Euler–Rayleigh sums for a confined well in five dimensions

(a) A particle in five dimensions is kept in r < 1, with ∂ψ/∂n = −2ψ at r = 1. It has H = p² − λv, with ħ = 1 and v = 1/r − 1. Enclose the coupling λ₁ above which it has a negative level. Also bound the next such coupling λ₂ with the same symmetry.
(b) Enclose the coupling λ₁ above which it has a negative level with angular momentum ℓ = 1. The rest is as in (a).

Bounds are rounded outwards (lower ones down, upper ones up). Gaps and percentages come from the rounded numbers as printed.

(a) The lowest state f is radial. Here ∇²f = f″ + 4f′/r, with weight r⁴. The wall sets f′(1) = −2f(1). The regular solution of −∇²f = λvf is Σ(−λ)ᵏfₖ, with f₀ = 1, and each rⁿ in vfₖ puts rⁿ⁺²/((n + 2)(n + 5)) into fₖ₊₁. With cₖ = fₖ(1) + fₖ′(1)/2, Σ(−λ)ᵏcₖ is entire of order ½ and equals Π(1 − λ/λⱼ). Newton's identities give sₖ = Σλⱼ⁻ᵏ, and sₖ^(−1/k) < λ₁ < sₖ₋₁/sₖ.

Order 1:
  f₁ = r/4 − r²/10
  c₁ = 3/8 − 1/5 = 7/40
  s₁ = c₁ = 7/40
so λ₁ ≥ 5.71.

Order 2:
  f₂ = r²/40 − 7r³/360 + r⁴/280
  c₂ = 1/20 − 7/144 + 3/280 = 61/5040
  s₂ = c₁s₁ − 2c₂ = 49/1600 − 61/2520 = 647/100800
so λ₁ ≥ 12.4 and λ₁ ≤ 27.3.

Order 3:
  f₃ = r³/720 − r⁴/630 + 29r⁵/50400 − r⁶/15120
  c₃ = 1/288 − 1/210 + 29/14400 − 1/3780 = 139/302400
  s₃ = c₁s₂ − c₂s₁ + 3c₃ = 647/576000 − 61/28800 + 139/100800 = 1549/4032000
so λ₁ ≥ 13.75 and λ₁ ≤ 16.71.

So 13.75 ≤ λ₁ ≤ 16.71, a gap of 21% of λ₁ itself. Numerically (uncertified) λ₁ ≈ 14.201. On the same scale the lower bounds 5.71, 12.40 and 13.75 miss it by 60%, 13% and 3.2%, and the upper bounds 27.30 and 16.71 by 92% and 18%.

Removing the first term from s₂, which works best, gives λ₂ ≥ (647/100800 − 1/16.71²)^(−1/2) ≥ 18.7, against about 32.8 (uncertified).

(b) Writing ψ = rYf(r), with Y a spherical harmonic, makes f a radial function in 7 dimensions, with ∇²f = f″ + 6f′/r and weight r⁶. The wall sets f′(1) = −3f(1). The regular solution of −∇²f = λvf is Σ(−λ)ᵏfₖ, with f₀ = 1, and each rⁿ in vfₖ puts rⁿ⁺²/((n + 2)(n + 7)) into fₖ₊₁. With cₖ = fₖ(1) + fₖ′(1)/3, Σ(−λ)ᵏcₖ is entire of order ½ and equals Π(1 − λ/λⱼ).

Order 1:
  f₁ = r/6 − r²/14
  c₁ = 2/9 − 5/42 = 13/126
  s₁ = c₁ = 13/126
so λ₁ ≥ 9.6.

Order 2:
  f₂ = r²/84 − 5r³/504 + r⁴/504
  c₂ = 5/252 − 5/252 + 1/216 = 1/216
  s₂ = c₁s₁ − 2c₂ = 169/15876 − 1/108 = 11/7938
so λ₁ ≥ 26.8 and λ₁ ≤ 74.5.

Order 3:
  f₃ = r³/2016 − 11r⁴/18144 + r⁵/4200 − r⁶/33264
  c₃ = 1/1008 − 11/7776 + 1/1575 − 1/11088 = 1829/14968800
  s₃ = c₁s₂ − c₂s₁ + 3c₃ = 143/1000188 − 13/27216 + 1829/4989600 = 70139/2200413600
so λ₁ ≥ 31.5 and λ₁ ≤ 43.5.

So 31.5 ≤ λ₁ ≤ 43.5, a gap of 35% of λ₁ itself. Numerically (uncertified) λ₁ ≈ 34.00. On the same scale the lower bounds 9.6, 26.8 and 31.5 miss it by 72%, 21% and 7.4%, and the upper bounds 74.5 and 43.5 by 119% and 28%.

Removing the first term from s₃, which works best, gives λ₂ ≥ (70139/2200413600 − 1/43.5³)^(−1/3) ≥ 37, against about 60.2 (uncertified).